An organic radical with 15 nuclei, in a field

An electron spin 1/2 has H = 300 Sᶻ + Σ A S·I (model values, MHz) with 1 × ¹⁴N (I = 1, A = 40), 6 × ²H (I = 1, A = 30), 6 × ¹H (I = 1/2, A = 15) and 2 × ¹H (I = 1/2, A = −4). Bound the lowest energy E at M = Sᶻ + Σ Iᶻ = −13/2, 1/2 and 7/2.

Bounds are rounded outwards (lower ones down, upper ones up), and the pieces' minima and the coefficients in Hψ/ψ are rounded down. Gains and percentages come from the printed bounds.

A star of bonds has no sign problem, so by Perron–Frobenius each group's total spin K is maximal in the lowest state, K = (1, 6, 3, 1). Give each a piece A S·K + βSᶻ − μm, with m = Sᶻ + Kᶻ. These sum to H − μM if Σβ = 300 + 3μ, and then E ≥ μM + the sum of their minima. Their lower Breit–Rabi levels are −A/4 − μm − ½√(A²(K+½)² + 2Aβm + β²), or AK/2 ± β/2 − μm in the stretched states m = ±(K+½). With μ = 0, β = (130, 110, 60, 0) gives E ≥ −90.157 − 154.491 − 55.847 − 2.000 = −302.495 at every M.

Barta's bound is E ≥ min Hψ/ψ for any ψ > 0, with the off-diagonal elements made negative. View a group as 2K qubits with n up, and take ψ = Π zⁿ. To the diagonal energy, flip-flops add −Σ|A|z(2K − n)/2 with the electron up, and −Σ|A|n/(2z) with it down.

M = −13/2. The basis state Sᶻ = −1/2, Kᶻ = (1, −3, −3, −1) gives E ≤ −(300 + 40×1 − 30×3 − 15×3 + 4×1)/2 = −104.5. With μ = −13.6 the minima are:
  A = 40, β = 47, at m = −1/2: −10 − 6.8 − ½√(60² − 1880 + 47²) ≥ −48.141
  A = 30, β = 174, at m = −5/2: −7.5 − 34 − ½√(195² − 26100 + 174²) ≥ −144.215
  A = 15, β = 55.2, at m = −5/2: −3.75 − 34 − ½√(52.5² − 4140 + 55.2²) ≥ −58.142
  A = −4, β = −17, at m = −3/2 (stretched): −2 + 8.5 − 20.4 ≥ −13.900
So E ≥ −48.141 − 144.215 − 58.142 − 13.900 + 88.4 = −175.998. With z = (1.5, 0.82, 0.29, 1), Hψ/ψ is at least:
  electron up, Σn = 4: −205.15 + 50n₁ + 27.3n₂ + 9.675n₃, least at (0, 0, 2, 2): −185.8
  electron down, Σn = 5: −19.5 − 33.334n₁ − 33.293n₂ − 33.363n₃, least at (0, 0, 5, 0): −186.315
So E ≥ −186.315 by Barta. Diagonalizing 63 states certifies [−156.470, −156.469], with ⟨Kᶻ⟩ ≈ (−0.09, −2.48, −2.63, −1.00).

M = 1/2. The basis state Sᶻ = −1/2, Kᶻ = (1, 4, −3, −1) gives E ≤ −(300 + 40×1 + 30×4 − 15×3 + 4×1)/2 = −209.5. With μ = −8.5 the minima are:
  A = 40, β = 44, at m = 1/2: −10 + 4.25 − ½√(60² + 1760 + 44²) ≥ −48.459
  A = 30, β = 165, at m = 3/2: −7.5 + 12.75 − ½√(195² + 14850 + 165²) ≥ −136.260
  A = 15, β = 77, at m = −3/2: −3.75 − 12.75 − ½√(52.5² − 3465 + 77²) ≥ −52.626
  A = −4, β = −11.5, at m = −3/2 (stretched): −2 + 5.75 − 12.75 ≥ −9.000
So E ≥ −48.459 − 136.260 − 52.626 − 9.000 − 4.25 = −250.595. With z = (2.2, 2.3, 1, 1), Hψ/ψ is at least:
  electron up, Σn = 11: −531.5 + 64n₁ + 49.5n₂ + 15n₃, least at (0, 3, 6, 2): −293
  electron down, Σn = 12: −19.5 − 29.091n₁ − 21.522n₂ − 15n₃, least at (2, 10, 0, 0): −292.902
So E ≥ −293 by Barta. Diagonalizing 126 states certifies [−234.681, −234.680], with ⟨Kᶻ⟩ ≈ (0.67, 3.02, −1.77, −1.00).

M = 7/2. The basis state Sᶻ = −1/2, Kᶻ = (1, 6, −2, −1) gives E ≤ −(300 + 40×1 + 30×6 − 15×2 + 4×1)/2 = −247. With μ = −7 the minima are:
  A = 40, β = 64, at m = 1/2: −10 + 3.5 − ½√(60² + 2560 + 64²) ≥ −57.136
  A = 30, β = 140, at m = 7/2: −7.5 + 24.5 − ½√(195² + 29400 + 140²) ≥ −130.500
  A = 15, β = 85, at m = −1/2: −3.75 − 3.5 − ½√(52.5² − 1275 + 85²) ≥ −53.904
  A = −4, β = −10, at m = −3/2 (stretched): −2 + 5 − 10.5 ≥ −7.500
So E ≥ −57.136 − 130.500 − 53.904 − 7.500 − 24.5 = −273.54. With z = (2.7, 3.9, 8.8, 1), Hψ/ψ is at least:
  electron up, Σn = 14: −1190.5 + 74n₁ + 73.5n₂ + 73.5n₃, least at (0, 12, 0, 2): −308.5
  electron down, Σn = 15: −19.5 − 27.408n₁ − 18.847n₂ − 8.353n₃, least at (2, 12, 1, 0): −308.833
So E ≥ −308.833 by Barta. Diagonalizing 112 states certifies [−258.97, −258.96], with ⟨Kᶻ⟩ ≈ (0.86, 4.80, −0.70, −1.00).

Each bound's distance from the upper end of E's enclosure, relative to that end's gain below the basis state. The last two bounds optimize a log ψ that is quadratic in the n's:
M | gain | pieces | Barta | quadratic, lower | quadratic, upper
−13/2 | 51.969 | 38% | 57% | −156.60 (0.25%) | −156.469 (<0.01%)
1/2 | 25.18 | 63% | 232% | −235.90 (4.8%) | −234.661 (0.075%)
7/2 | 11.96 | 122% | 417% | −263.02 (34%) | −258.85 (0.92%)